Bounds on the charge gap of uracil in the Pariser–Parr–Pople model

The molecule is C₄H₄N₂O₂, with the SMILES O=C1C=CNC(=O)N1. Its eight heavy atoms, numbered in that order, have one π orbital each, and the eight bonds are 1–2–…–7, 2–8 and 6–8. The Hamiltonian is H = −t Σ hᵢⱼ + Σ εᵢnᵢ + U Σ nᵢ↑nᵢ↓ + Σ Vᵢⱼ(nᵢ − zᵢ)(nⱼ − zⱼ), where hᵢⱼ = Σσ (c†ᵢσ cⱼσ + h.c.) hops along a bond. Here t = 2.4 eV and U = 11.26 eV. The site energy εᵢ is −4 eV on oxygens 1 and 7, −10 eV on nitrogens 5 and 8, and 0 elsewhere. The core charge zᵢ is 2 on atoms 5 and 8, and 1 elsewhere. The geometry is idealized as flat, with bonds of 1.4 Å, regular rings and radial bonds from the rings. The last sum has each pair of atoms once. At r Å apart, Vᵢⱼ is Ohno's form U/√(1 + (Ur/14.4)²) rounded to 0.01 eV, which at the shortest distances gives 7.59 eV at 1.40 Å, 5.25 eV at 2.425 Å and 4.68 eV at 2.80 Å.

E(N) is the lowest energy of this finite lattice model with N π electrons and any spin. We bound Δ = E(11) + E(9) − 2E(10), the model's ionization energy less its electron affinity.

Bounds are rounded outwards (lower ones down, upper ones up). Differences and percentages come from the printed numbers.

The Hückel levels are −11.623, −10.569, −5.287, −4.781, −2.578, 1.059, 1.867 and 3.911 eV, so 10 free electrons close a shell below a gap of 3.637 eV. Atom by atom, the frontier orbitals are (0.39, −0.23, −0.70, −0.51, 0.14, 0.07, −0.12, 0.05) at −2.578 eV and (0.29, −0.61, −0.16, 0.69, −0.14, −0.03, 0.02, 0.14) at 1.059 eV. The interaction alone is least for occupations such as 12120210, 12120220 and 22120220, with 9, 10 and 11 electrons.

energy | N = 9 | N = 10 | N = 11 | second difference
free electrons | −67.098 | −69.676 | −68.617 | 3.637
least interaction energy | −8.91 | −3.72 | 8.28 | 6.81
best determinant found (upper bounds) | −43.506 | −43.095 | −34.498 | 8.186
Lanczos vector (upper bounds) | −44.336 | −43.783 | −34.947 | 8.283

The Lanczos vectors have spins 1/2, 0 and 1/2. To prove Δ > 0, lower bounds on E(9) and E(11) must add up to more than 2×(−43.783) = −87.566 eV. For each N we minimize ⟨H⟩ over moments for which ⟨A†B⟩ is a positive semidefinite matrix and ⟨A†(Σnᵢ − N)⟩ = 0, and verify the dual solution in interval arithmetic. For N = 9 and 11 every multiplet has a member with total Sᶻ = ½, so that is fixed too. Rung 0 draws A and B from 1, cᵢσ, nᵢ, nᵢ↑nᵢ↓, cᵢ↑cᵢ↓ and the spins Sᵢ, and each later rung adds a family, all together with adjoints, spin-rotated images and i ↔ j.

rung | added | most moments | seconds | E(9) ≥ | E(10) ≥ | E(11) ≥ | Δ ≥ | Δ ≤
0 | – | 388 | 0.6 | −49.416 | −47.842 | −38.416 | −0.266 | 16.401
1 | nᵢ↓cᵢ↑ on the 8 atoms | 556 | 1.1 | −47.320 | −46.302 | −37.497 | 2.749 | 13.321
2 | c†c and cc on all 28 pairs (the D, Q and G conditions) | 3496 | 127 | −44.607 | −43.913 | −35.026 | 7.933 | 8.543
3 | Sᶻᵢcⱼ↑ + S⁻ᵢcⱼ↓ on the 8 bonds | 3892 | 139 | −44.605 | −43.911 | −35.026 | 7.935 | 8.539

Rung 1 is the first to prove Δ > 0. By the last, 10 electrons are favoured over both 9 and 11 for every chemical potential between −43.783 + 44.605 = 0.822 and −35.026 + 43.783 = 8.757 eV. From rung 2 on, the interaction provably widens the free gap of 3.637 eV. The last brackets on the three energies are 0.269, 0.128 and 0.079 eV wide, which makes that on Δ 0.604 eV wide, or 7.3% of the trial states' |Δ|.

Rung 1 gives these bounds when it is told less about the sector.

rung 1 with | E(9) ≥ | E(10) ≥ | E(11) ≥ | Δ ≥ | Δ ≤
no condition on Sᶻ | −47.646 | −46.302 | −37.798 | 2.122 | 13.321
only ⟨Σnᵢ⟩ = N | −47.696 | −46.346 | −37.856 | 2.014 | 13.409

These are some of the last rung's uncertified moments, with the trial states' in brackets.

moment | N = 9 | N = 10 | N = 11
⟨n₁⟩ | 1.156 (1.143) | 1.557 (1.562) | 1.794 (1.797)
⟨n₂⟩ | 0.921 (0.908) | 0.826 (0.814) | 0.910 (0.904)
⟨n₃⟩ | 0.899 (0.889) | 1.035 (1.031) | 1.148 (1.146)
⟨n₄⟩ | 0.979 (0.965) | 1.043 (1.040) | 1.346 (1.349)
⟨n₅⟩ | 1.283 (1.264) | 1.521 (1.532) | 1.561 (1.567)
⟨n₆⟩ | 0.992 (0.973) | 0.888 (0.874) | 0.885 (0.871)
⟨n₇⟩ | 1.368 (1.413) | 1.625 (1.628) | 1.782 (1.781)
Σ⟨nᵢ↑nᵢ↓⟩ | 2.079 (2.198) | 3.038 (3.094) | 3.758 (3.793)